Which solvable potential comes closest to the Cornell potential for charmonium?

In the continuum in three dimensions, H = −0.625∇² + V(r), in GeV and GeV⁻¹, for two quarks of mass 1.6, with V(r) = −0.25/r + 0.15r. With n radial nodes, bound the levels (n = 0, ℓ = 0), (n = 0, ℓ = 1), (n = 1, ℓ = 0) and (n = 0, ℓ = 2) by pointwise comparison with solvable potentials. Errors, in brackets, are relative to the kinetic energy.

Bounds are rounded outwards (lower ones down, upper ones up). Errors and the gap come from the printed numbers.

Let U be V plus the centrifugal term. If U − W ≥ c everywhere, min–max puts each level above c plus W's level, and U − W ≤ c puts it below. Each c is proved in interval arithmetic, for rounded parameters. Only some of the forms tried are listed. On each side the last is the best, leaving aside any that barely improves on a simpler one. Errors are measured from the middle of the node count's interval.

For n = 0, ℓ = 0, U = −0.25/r + 0.15r, and a validated node count gives 0.4245 < E < 0.4246, with a kinetic energy near 0.242.
- The Coulomb form, W = 0.625[s(s − 1)/r² − b/r], has the level 0.625[−b²/(2n + 2s)²]. With s = 1 and b = 1.15: W = −0.71875/r and U − W ≥ 0.5303, tightest at r ≈ 1.8. Adding 0.625[−(1.15/2)²] ≈ −0.2066 gives E ≥ 0.323 (42%).
- The Pöschl–Teller form, W = 0.625[α²s(s − 1)/sinh²(αr) − α²b(b + 1) sech²(αr)], has the level 0.625[−α²(b − s − 2n)²] if b > s + 2n. With α = 0.36, s = 0.82 and b = 2.64: W = −0.0119556/sinh²(0.36r) − 0.7783776 sech²(0.36r) and U − W ≥ 0.6619, tightest at r ≈ 0.71 and 2.9. Adding 0.625[−(0.36·1.82)²] ≈ −0.2683 gives E ≥ 0.393 (13%).
- From below, the search found no gain from moving s away from 1 in the Coulomb form.
- The oscillator form, W = 0.625[s(s − 1)/r² + b²r²], has the level 0.625[b(4n + 2s + 1)]. With s = 1 and b = 0.248: W = 0.03844r² and U − W ≤ 0.0348, tightest at r ≈ 2.5. Adding 0.625[0.248·3] ≈ 0.4650 gives E ≤ 0.500 (31%).
- The trigonometric Rosen–Morse form, W = 0.625[s(s − 1)α²/sin²(αr) − bα cot(αr)], has the level 0.625[−b²/(2n + 2s)² + α²(n + s)²] inside a wall at π/α. With α = 0.51, s = 1.2 and b = 1.06: W = 0.039015/sin²(0.51r) − 0.337875 cot(0.51r) and U − W ≤ 0.3423, tightest at r ≈ 0.87 and 3.2. Adding 0.625[0.612² − (1.06/2.4)²] ≈ 0.1122 gives E ≤ 0.455 (13%).
- From above, the search found no gain from moving s away from 1 in the oscillator form.
The gap is 26%. This is how far the two best curves lie from U:
r | 0.53 | 1.2 | 2.1 | 3.3 | 4.7
probability inside r | 2% | 16% | 50% | 85% | 98%
Pöschl–Teller, below | 0.0211 | 0.0194 | 0.0122 | 0.0050 | 0.0904
trigonometric Rosen–Morse, above | 0.0623 | 0.0075 | 0.0125 | 0.0006 | 0.1421

For n = 0, ℓ = 1, U = −0.25/r + 0.15r + 1.25/r², and a validated node count gives 0.72943 < E < 0.72944, with a kinetic energy near 0.299.
- Coulomb, with s = 2 and b = 2.64: W = 1.25/r² − 1.65/r and U − W ≥ 0.9165, tightest at r ≈ 3.1. Adding 0.625[−(2.64/4)²] ≈ −0.2723 gives E ≥ 0.644 (29%).
- Pöschl–Teller, with α = 0.17, s = 1.79 and b = 7.68: W = 0.02554218125/sinh²(0.17r) − 1.2040896 sech²(0.17r) and U − W ≥ 1.34981, tightest at r ≈ 2.0 and 4.5. Adding 0.625[−(0.17·5.89)²] ≈ −0.62663 gives E ≥ 0.7231 (2.1%).
- Oscillator, with s = 2 and b = 0.193: W = 1.25/r² + 0.023280625r² and U − W ≤ 0.1689, tightest at r ≈ 3.6. Adding 0.625[0.193·5] ≈ 0.60313 gives E ≤ 0.773 (15%).
- Trigonometric Rosen–Morse, with α = 0.3, s = 2.52 and b = 2.77: W = 0.21546/sin²(0.3r) − 0.519375 cot(0.3r) and U − W ≤ 0.5716, tightest at r ≈ 2.1 and 4.6. Adding 0.625[0.756² − (2.77/5.04)²] ≈ 0.16842 gives E ≤ 0.741 (3.9%).

For n = 1, ℓ = 0, U = −0.25/r + 0.15r, and a validated node count gives 0.8931 < E < 0.8932, with a kinetic energy near 0.362.
- Coulomb, with s = 1 and b = 2.64: W = −1.65/r and U − W ≥ 0.9165, tightest at r ≈ 3.1. Adding 0.625[−(2.64/4)²] ≈ −0.2723 gives E ≥ 0.644 (69%).
- Pöschl–Teller, with α = 0.21, s = 0.8 and b = 6.32: W = −0.00441/sinh²(0.21r) − 1.2751074 sech²(0.21r) and U − W ≥ 1.1982, tightest at r ≈ 0.70 and 5.1. Adding 0.625[−(0.21·3.52)²] ≈ −0.3415 gives E ≥ 0.856 (10%).
- Oscillator, with s = 1 and b = 0.169: W = 0.017850625r² and U − W ≤ 0.2581, tightest at r ≈ 4.5. Adding 0.625[0.169·7] ≈ 0.7394 gives E ≤ 0.998 (29%).
- Trigonometric Rosen–Morse, with α = 0.34, s = 1.43 and b = 1.84: W = 0.044426525/sin²(0.34r) − 0.391 cot(0.34r) and U − W ≤ 0.6104, tightest at r ≈ 0.96 and 5.5. Adding 0.625[0.8262² − (1.84/4.86)²] ≈ 0.3370 gives E ≤ 0.948 (15%).

For n = 0, ℓ = 2, U = −0.25/r + 0.15r + 3.75/r², and a validated node count gives 0.96418 < E < 0.96419, with a kinetic energy near 0.363.
- Coulomb, with s = 3 and b = 4.37: W = 3.75/r² − 2.73125/r and U − W ≥ 1.2201, tightest at r ≈ 4.1. Adding 0.625[−(4.37/6)²] ≈ −0.3315 gives E ≥ 0.888 (21%).
- Pöschl–Teller, with α = 0.12, s = 2.72 and b = 12.9: W = 0.0421056/sinh²(0.12r) − 1.61379 sech²(0.12r) and U − W ≥ 1.89351, tightest at r ≈ 3.1 and 5.8. Adding 0.625[−(0.12·10.18)²] ≈ −0.93269 gives E ≥ 0.9608 (0.93%).
- Oscillator, with s = 3 and b = 0.169: W = 3.75/r² + 0.017850625r² and U − W ≤ 0.2581, tightest at r ≈ 4.5. Adding 0.625[0.169·7] ≈ 0.7394 gives E ≤ 0.998 (9.3%).
- Trigonometric Rosen–Morse, with α = 0.23, s = 3.76 and b = 4.58: W = 0.3431094/sin²(0.23r) − 0.658375 cot(0.23r) and U − W ≤ 0.73432, tightest at r ≈ 2.9 and 5.7. Adding 0.625[0.8648² − (4.58/7.52)²] ≈ 0.23559 gives E ≤ 0.9700 (1.6%).

By these comparisons, the step from (n = 0, ℓ = 1) up to (n = 1, ℓ = 0) is between 0.11 and 0.23, which proves their order.